Casimir bounds for a Heisenberg magnet on a graph of eleven sites and eleven bonds

Site i has spin sᵢ and spin vector Sᵢ (ħ = 1). Enclose the lowest eigenvalue E₀ of
  (a) H = 5S₁·S₂ + 5S₁·S₃ + 4S₂·S₄ + 5S₃·S₅ + 4S₄·S₆ + 5S₅·S₆ + 5S₅·S₇ + 5S₆·S₈ + 3S₈·S₉ + 3S₉·S₁₀ + 5S₁₀·S₁₁, with all spins 1/2
  (b) H = 2S₁·S₂ + 2S₁·S₃ + S₂·S₄ + 2S₃·S₅ + 2S₄·S₆ + 2S₅·S₆ + 3S₅·S₇ + 2S₆·S₈ + 3S₈·S₉ + 2S₉·S₁₀ + S₁₀·S₁₁, with spin 1 on sites 1, 3, 4, 7, 8 and 11; 1/2 on sites 2, 5, 6, 9 and 10
  (c) H = S₁·S₂ + 3S₁·S₃ + 4S₂·S₄ + 4S₃·S₅ + S₄·S₆ + 4S₅·S₆ + S₅·S₇ + 4S₆·S₈ + 4S₈·S₉ + 4S₉·S₁₀ + 3S₁₀·S₁₁, with all spins 1/2

Bounds are rounded outwards (lower ones down, upper ones up). Percentages come from the rounded numbers as printed.

(a) Giving each term its own lowest eigenvalue, E₀ ≥ −147/4. Larger blocks can do better, and the addition of angular momenta solves some of them.

If the spins of two groups of sites add up to p ≥ q, the scalar product of their spin vectors is at least −q(p + 1). Allowing stars (a site with some of its neighbours), write H as the sum of the left sides in
  2S₆·S₈ ≥ −2·(1/2)·(3/2) = −3/2
  2S₁₀·S₁₁ ≥ −3/2
  5S₁·(S₂ + S₃) ≥ −5·(1/2)·2 = −5
  4S₄·(S₂ + S₆) ≥ −4·(1/2)·2 = −4
  5S₅·(S₃ + S₆ + S₇) ≥ −5·(1/2)·(5/2) = −25/4
  3S₈·(S₆ + S₉) ≥ −3·(1/2)·2 = −3
  3S₁₀·(S₉ + S₁₁) ≥ −3
The shared terms add up: 2 + 3 = 5 for S₆·S₈, S₁₀·S₁₁. So E₀ ≥ −97/4 = −24.25.

For an upper bound, take the state with
  S₁ + S₄ (spin 1) and S₂ coupled to spin 1/2 down, with scalar product −1 and ⟨S₁ᶻ⟩ = ⟨S₄ᶻ⟩ = −1/3, ⟨S₂ᶻ⟩ = 1/6
  S₅ and S₃ + S₇ (spin 1) coupled to spin 1/2 up, with scalar product −1 and ⟨S₃ᶻ⟩ = ⟨S₇ᶻ⟩ = 1/3, ⟨S₅ᶻ⟩ = −1/6
  S₈ and S₆ + S₉ (spin 1) coupled to spin 1/2 up, with scalar product −1 and ⟨S₆ᶻ⟩ = ⟨S₉ᶻ⟩ = 1/3, ⟨S₈ᶻ⟩ = −1/6
  the singlet S₁₀·S₁₁ = −3/4
In a group of sites at its largest spin p, Sᵢ acts as sᵢ/p times the group's spin, and an inner bond gives sᵢsⱼ. The moments follow from a rule: if spins p and q are coupled to total spin S with Sᶻ = S, the first has the mean z component [S(S+1) + p(p+1) − q(q+1)]/(2S + 2). A bond between separate factors of the state gives ⟨Sᵢᶻ⟩⟨Sⱼᶻ⟩. This gives ⟨H⟩ = 5·(−1/2) + 5·(−1/3)·(1/3) + 4·(−1/2) + 5·(−1/2) + 4·(−1/3)·(1/3) + 5·(−1/6)·(1/3) + 5·(−1/2) + 5·(−1/2) + 3·(−1/2) + 5·(−3/4) = −667/36 ≤ −18.5277.

Hence −24.25 ≤ E₀ ≤ −18.5277, a gap of 31% of the trial energy's depth below the spectrum's mean (at 0). Numerically (uncertified) E₀ ≈ −21.6043, so the upper bound has 54% of the slack.

(b) Term by term, E₀ ≥ −23.

Allowing stars, write H as the sum of the left sides in
  S₁·S₃ ≥ −1·2 = −2
  S₅·S₇ ≥ −(1/2)·2 = −1
  2S₈·S₉ ≥ −2·(1/2)·2 = −2
  S₁·(S₂ + S₃) ≥ −1·(5/2) = −5/2
  S₂·(S₁ + S₄) ≥ −(1/2)·3 = −3/2
  2S₅·(S₃ + S₆ + S₇) ≥ −2·(1/2)·(7/2) = −7/2
  2S₆·(S₄ + S₈) ≥ −2·(1/2)·3 = −3
  S₉·(S₈ + S₁₀) ≥ −(1/2)·(5/2) = −5/4
  S₁₀·(S₉ + S₁₁) ≥ −5/4
Here 1 + 1 = 2 for S₁·S₃, S₁·S₂, S₉·S₁₀; 1 + 2 = 3 for S₅·S₇; 2 + 1 = 3 for S₈·S₉. So E₀ ≥ −18.

For an upper bound, take the state with
  S₁₁ and S₁₀ coupled to spin 1/2 up, with scalar product −1 and ⟨S₁₀ᶻ⟩ = −1/6, ⟨S₁₁ᶻ⟩ = 2/3
  S₂ + S₃ (spin 3/2) and S₁ coupled to spin 1/2 up, with scalar product −5/2 and ⟨S₁ᶻ⟩ = −1/3, ⟨S₂ᶻ⟩ = 5/18, ⟨S₃ᶻ⟩ = 5/9
  S₄ and S₆ coupled to spin 1/2 down, with scalar product −1 and ⟨S₄ᶻ⟩ = −2/3, ⟨S₆ᶻ⟩ = 1/6
  S₇ and S₅ coupled to spin 1/2 up, with scalar product −1 and ⟨S₅ᶻ⟩ = −1/6, ⟨S₇ᶻ⟩ = 2/3
  S₈ and S₉ coupled to spin 1/2 down, with scalar product −1 and ⟨S₈ᶻ⟩ = −2/3, ⟨S₉ᶻ⟩ = 1/6
This gives ⟨H⟩ = 2·(−5/6) + 2·(−5/3) + (5/18)·(−2/3) + 2·(5/9)·(−1/6) + 2·(−1) + 2·(−1/6)·(1/6) + 3·(−1) + 2·(1/6)·(−2/3) + 3·(−1) + 2·(1/6)·(−1/6) − 1 = −397/27 ≤ −14.7037.

Hence −18 ≤ E₀ ≤ −14.7037, a gap of 22% of the trial energy's depth below the spectrum's mean (at 0). Numerically E₀ ≈ −16.5900, so the upper bound has 57% of the slack.

(c) Term by term, E₀ ≥ −99/4.

Allowing stars, write H as the sum of the left sides in
  3S₂·S₄ ≥ −3·(1/2)·(3/2) = −9/4
  2S₈·S₉ ≥ −2·(1/2)·(3/2) = −3/2
  S₂·(S₁ + S₄) ≥ −1
  3S₃·(S₁ + S₅) ≥ −3·(1/2)·2 = −3
  S₅·(S₃ + S₆ + S₇) ≥ −5/4
  2S₆·(S₅ + S₈) ≥ −2
  S₆·(S₄ + S₅ + S₈) ≥ −5/4
  S₈·(S₆ + S₉) ≥ −1
  S₉·(S₈ + S₁₀) ≥ −1
  3S₁₀·(S₉ + S₁₁) ≥ −3
Here 3 + 1 = 4 for S₂·S₄, S₃·S₅; 2 + 1 + 1 = 4 for S₈·S₉, S₆·S₈; 1 + 2 + 1 = 4 for S₅·S₆; 1 + 3 = 4 for S₉·S₁₀. So E₀ ≥ −69/4 = −17.25.

For an upper bound, take the state with
  S₈ + S₁₀ (spin 1) and S₉ + S₁₁ (spin 1) coupled to spin 0, with scalar product −2
  the singlets S₁·S₃ = S₂·S₄ = S₅·S₆ = −3/4
  S₇ᶻ = 1/2
This gives ⟨H⟩ = 3·(−3/4) + 4·(−3/4) + 4·(−3/4) + 4·(−1/2) + 4·(−1/2) + 3·(−1/2) = −55/4 = −13.75.

Hence −17.25 ≤ E₀ ≤ −13.75, a gap of 25% of the trial energy's depth below the spectrum's mean (at 0). Numerically E₀ ≈ −15.3881, so the lower bound has 53% of the slack.